Weighted clusters for a Kitaev–Γ-type model on a three-coordinated hexagonal net, K = (−1, −1, −1), Γ = 0.5

Spins 1/2 with Pauli matrices σ = (X, Y, Z) sit on an infinite three-coordinated hexagonal net. Its 3D cell has twelve sites (A1 to A12), and A11(0,1,1) is A11 shifted by (0,1,1) cells. Each cell's 18 bonds form three symmetry classes:
class 1, K₁ = −1: x-bonds A1–A2, A3–A6; y-bonds A9–A12, A10–A11; z-bonds A4–A8, A5–A7 (making dimers)
class 2, K₂ = −1: x-bonds A4–A5, A9–A10; y-bonds A1–A6, A7–A8; z-bonds A2–A3, A11–A12 (making dimers)
class 3, K₃ = −1: x-bonds A7–A11(0,1,1), A8–A12(0,0,1); y-bonds A2–A5(1,0,0), A3–A4; z-bonds A1–A10(1,1,0), A6–A9 (making dimers)
H = Σ K σᵞᵢσᵞⱼ + Γ Σ (σᵅᵢσᵝⱼ + σᵝᵢσᵅⱼ) counts each bond once, with Γ = 0.5. Here γ is the bond's own axis, and α and β are the other two. Bound the ground-state energy per site, e.

Bounds are rounded outwards (lower ones down, upper ones up). Gaps and percentages come from the printed numbers.

Let k₁, k₂, k₃ be the means of ⟨σᵞσᵞ⟩ over each class and g₁, g₂, g₃ those of ⟨σᵅσᵝ + σᵝσᵅ⟩ over each class. Then e = −0.5 k₁ − 0.5 k₂ − 0.5 k₃ + 0.25 g₁ + 0.25 g₂ + 0.25 g₃. A symmetry that permutes the bonds' axes permutes X, Y and Z with them, by a rotation that includes time reversal if the permutation is odd. One bond is diagonal in Bell states, with levels 1, 1, −2, 0. Term by term, e ≥ −(3/2) × 2 = −3.0000.

Any state bounds e from above. These repeat a unit along the given cell vectors, perhaps with commuting or disjoint gates on top, so that interval arithmetic can evaluate them on the infinite lattice.
optimized unit | repeated by | e ≤
twelve unentangled spins | (1,0,0) (0,1,0) (0,0,1) | −1 + 10⁻⁶
twelve spins with 18 commuting gates exp(−iθSᶻSᶻ), one a bond, in local axes | (1,0,0) (0,1,0) (0,0,1) | −1.3866
one 12-site cluster | (1,0,0) (0,1,0) (0,0,1) | −1.3206
one 16-site and one 8-site cluster joined by five 4-site gates | (1,1,−1) (1,0,0) (0,1,1) | −1.4195

For Anderson's cluster bound, spread one cell's total couplings, −6 for k₁, −6 for k₂, −6 for k₃, 3 for g₁, 3 for g₂ and 3 for g₃, over the matching terms in a cluster, to make an operator W. Averaged over its symmetry copies, ⟨W⟩ = 12e in the ground state, so e ≥ λ/12 for its lowest eigenvalue λ. The weights can be tuned, and other terms added with weights that cancel over equivalent places, since neither changes that average. These are four of 28 clusters tried with tuned weights, each the best trade-off of bound and simplicity in its size range, except III, picked as a weaker contrast:
I, a class-2 bond with its four neighbours: A4, A5, A7, A8, A3, A2(−1,0,0)
II, a square with its four neighbours: A1, A2, A3, A6, A4, A9, A5(1,0,0), A10(1,1,0)
III, a class-3 bond with its four neighbours and two further sites: A7, A11(0,1,1), A5, A10(0,1,1), A8, A12(0,1,1), A2(−1,0,0), A1(−1,0,1)
IV, a class-3 bond with its four neighbours and four further sites: A7, A11(0,1,1), A5, A10(0,1,1), A8, A12(0,1,1), A4, A9(0,1,1), A8(0,1,0), A12(0,0,1)

The table has certified lower bounds on e, with the number of free weights in brackets. The gap is from a row's best bound to the best trial state's energy, relative to that energy's magnitude, 1.4195.
cluster | sites | bonds by class | equal weights | tuned weights | added pair terms | gap | seconds
I | 6 | 2+2+2 | −1.7185 | −1.5537 (2) | −1.5537 (16) | 9.5% | 0.1
II | 8 | 2+2+4 | −1.5284 | none free | −1.5284 (3) | 7.7% | 0.1
III | 8 | 2+2+3 | −1.8902 | −1.6440 (2) | −1.5341 (31) | 8.1% | 2
IV | 10 | 4+4+3 | −1.6864 | −1.5104 (6) | not run | 6.4% | 4
On IV, tuned weights close 66% of the gap from −1.6864.

Number the sites of IV from 1 to 10. Each row's terms share its weight evenly.
for | terms | equal weight | mean in a ground state of that W | tuned weight
k₁ | 1–3, 2–4 | −3 | 0.323 | −3.5
k₁ | 5–7, 6–8 | −3 | 0.284 | −2.5
k₂ | 1–5, 2–6 | −3 | 0.316 | −6.4
k₂ | 3–7, 4–8 | −3 | 0.880 | 0.4
k₃ | 1–2 | −2 | 0.747 | −3.5
k₃ | 5–10, 6–9 | −4 | 0.868 | −2.5
g₁ | 1–3, 2–4 | 1.5 | −0.622 | 2.1
g₁ | 5–7, 6–8 | 1.5 | −0.534 | 0.9
g₂ | 1–5, 2–6 | 1.5 | −0.240 | 2
g₂ | 3–7, 4–8 | 1.5 | −1.668 | 1
g₃ | 1–2 | 1 | −1.627 | 2.4
g₃ | 5–10, 6–9 | 2 | −1.819 | 0.6
Equal weights let g₂ be −1.668 on 3–7 but −0.240 on the equivalent 1–5. Tuning gives these two terms the weights 0.50 and 1.0, and both means become −0.507 in a mixture of the tuned W's lowest states. With these rounded weights, interval Cholesky factorization proves W ≥ −18.1288, so e ≥ −1.5108. The table's −1.5104 comes from a separate certificate, with the weights tuned to seven decimals.

The best lower bound is the table's entry for IV with tuned weights, whose certificate isn't printed. So −1.5104 ≤ e ≤ −1.4195, which is 0.4195 to 0.5104 below the unentangled state's −1. Diagonalizing 12 sites with periods (1,0,0) (0,1,0) (0,0,1) gives an uncertified −1.4325.
uncertified mean | optimum of cluster IV | best trial state | difference × coefficient in e
k₁ | 0.4959 | 0.3771 | 0.0594
k₂ | 0.5156 | 0.6774 | −0.0809
k₃ | 0.5762 | 0.4012 | 0.0875
g₁ | −1.0568 | −1.0662 | −0.0024
g₂ | −0.5071 | −0.5621 | −0.0138
g₃ | −1.3021 | −1.1387 | 0.0409
The last column adds up to 0.0907, which differs from cluster IV's gap of 0.0909 owing to rounding.

Reusing cluster II, without added terms, at other values of Γ gives these bounds, beside some of its uncertified means:
Γ | e ≥ | g₁ | g₂ | g₃
−0.1 | −0.9872 | 1.16 | 0.81 | 0.94
0.1 | −0.9707 | −1.13 | −0.24 | −1.12
0.3 | −1.2402 | −1.00 | −0.49 | −1.33
0.7 | −1.8243 | −0.95 | −0.68 | −1.35
0.9 | −2.1246 | −0.95 | −0.73 | −1.34
1.3 | −2.7324 | −0.94 | −0.79 | −1.33
Used as a trial state at another Γ, the original ground state has energy e + (0.5 g₁ + 0.5 g₂ + 0.5 g₃)(Γ − 0.5), which can't be below that row's bound. Since e ≤ −1.4195, Γ = 1.3 gives 0.5 g₁ + 0.5 g₂ + 0.5 g₃ ≥ (−2.7324 + 1.4195)/0.8 ≥ −1.642 and Γ = 0.1 gives 0.5 g₁ + 0.5 g₂ + 0.5 g₃ ≤ (−0.9707 + 1.4195)/(−0.4) ≤ −1.122.